A wire network of five cells at flux 2/5 per square

· · · · 1 · ·
· · · · 1 · ·
· · · · 1 2 3
· 4 4 1 1 · ·
5 4 4 4 · · ·
· 4 4 · · · ·

Equal digits mark the unit squares of one cell, and thin wires follow the cells' outlines. With f = 2/5 flux quanta per square, bound the lowest eigenvalue λ of (−i d/ds − a)², where a is the vector potential along a wire and junctions are Kirchhoff. In a superconductor, λ sets the Little–Parks shift of Tc.

Bounds are rounded outwards (lower ones down, upper ones up). Percentages come from the printed bounds.

From the picture's lower left corner, the junctions are at A(5, 4), B(6, 4), C(3, 3), D(5, 3), E(6, 3), F(1, 2), G(4, 2), H(1, 1). A ring of length P whose flux is δ from an integer costs at least (2πδ/P)². Share out each wire's kinetic energy among rings:

cells enclosed | wires | P | flux | level | share | share×level ≥
4 | CF CG FH GH | 12 | 14/5 | π²/900 | 1/2 | 0.0054
5 | FH FH′ | 4 | 2/5 | π²/25 | 1/4 | 0.0986
1, 2 | AB AC BE CG DE DG | 14 | 12/5 | 4π²/1225 | 1/4 | 0.0080
2, 3 | AB AD BE′ DE | 6 | 4/5 | π²/225 | 1/4 | 0.0109
1, 2, 4, 5 | AB AC BE CF DE DG FH′ GH | 24 | 28/5 | π²/900 | 1/2 | 0.0054

No wire's shares may exceed 1 in all, and each wire collects share×level from every ring through it. The phase θ is for later.

wire | cells beside it | ℓ | θ = 2πf∫x dy | share used | cost per probability
AB | 2 | 1 | 0 | 1 | 0.0080 + 0.0109 + 0.0054 = 0.0243
AC | 1 | 7 | −8π/5 | 3/4 | 0.0080 + 0.0054 = 0.0134
AD | 1, 2 | 1 | −4π | 1/4 | 0.0109
BE | 2, 3 | 1 | −24π/5 | 3/4 | 0.0080 + 0.0054 = 0.0134
BE′ | 3 | 3 | −28π/5 | 1/4 | 0.0109
CF | 4 | 3 | −4π/5 | 1 | 0.0054 + 0.0054 = 0.0108
CG | 1, 4 | 2 | −12π/5 | 3/4 | 0.0054 + 0.0080 = 0.0134
DE | 2 | 1 | 0 | 1 | 0.0080 + 0.0109 + 0.0054 = 0.0243
DG | 1 | 2 | −4π | 3/4 | 0.0080 + 0.0054 = 0.0134
FH | 4, 5 | 1 | −4π/5 | 3/4 | 0.0054 + 0.0986 = 0.1040
FH′ | 5 | 3 | 0 | 3/4 | 0.0986 + 0.0054 = 0.1040
GH | 4 | 6 | −24π/5 | 1 | 0.0054 + 0.0054 = 0.0108

The cheapest wire bounds the whole, so λ ≥ 0.0108, set by CF and GH. From above, London's trial state has constant modulus. If its phase winds (2, 0, 1, 3, 0) times around the cells, its loop currents 2πj obey Kirchhoff's equations, with lengths as resistances and winding − flux as the source:

12j₁ − j₂ − 2j₄ = 2 − 2
−j₁ + 4j₂ − j₃ = −2/5
−j₂ + 4j₃ = 1 − 2/5
−2j₁ + 12j₄ − j₅ = 3 − 14/5
−j₄ + 4j₅ = −2/5

Thus j ≈ (−0.00436, −0.06783, 0.13304, 0.00777, −0.09806), and Σj×(right side) ≈ 0.14773. Times 4π², over the total length 31, this gives λ ≤ 0.1882. The windings (2, 0, 0, 3, 0) give the next-lowest value, 0.1894.

Solving on each wire gives an exact count. The levels below k² number Σ⌊kℓ/π⌋ plus the negative pivots of the Hermitian matrix with diagonal Σ cot kℓ and off-diagonals −Σexp(iθ)/sin kℓ.

Here every kℓ is below π, so only the pivots count.

k | pivots, A to H | count
0.2417 | 7.99, 7.06, 2.75, 6.98, 6.37, 5.46, 0.694, 0.012 | 0
0.2418 | 7.99, 7.05, 2.74, 6.98, 6.37, 5.46, 0.690, −0.0091 | 1

The count gives 0.058418 ≤ λ ≤ 0.058468. The rings reach 18% of that upper bound, and London's exceeds it by 222%.

The three methods at this and other fields:

flux f | rings' bound, best shares | λ | London's bound | windings
1/12 | 0.0193 | 0.0380 to 0.0381 | 0.0410 | (0, 0, 0, 1, 0)
1/6 | 0.0114 | 0.0306 to 0.0307 | 0.0378 | (1, 0, 0, 1, 0)
1/4 | 0.0171 | 0.0524 to 0.0525 | 0.0870 | (1, 0, 0, 2, 0)
1/3 | 0.0197 | 0.0737 to 0.0738 | 0.152 | (2, 0, 0, 2, 0)
2/5 | 0.0109 | 0.058418 to 0.058468 | 0.189 | (2, 0, 1, 3, 0)
5/12 | 0.0198 | 0.0580 to 0.0581 | 0.189 | (2, 1, 0, 3, 0)
1/2 | 0.0444 | 0.0850 to 0.0851 | 0.235 | (2, 1, 0, 4, 0)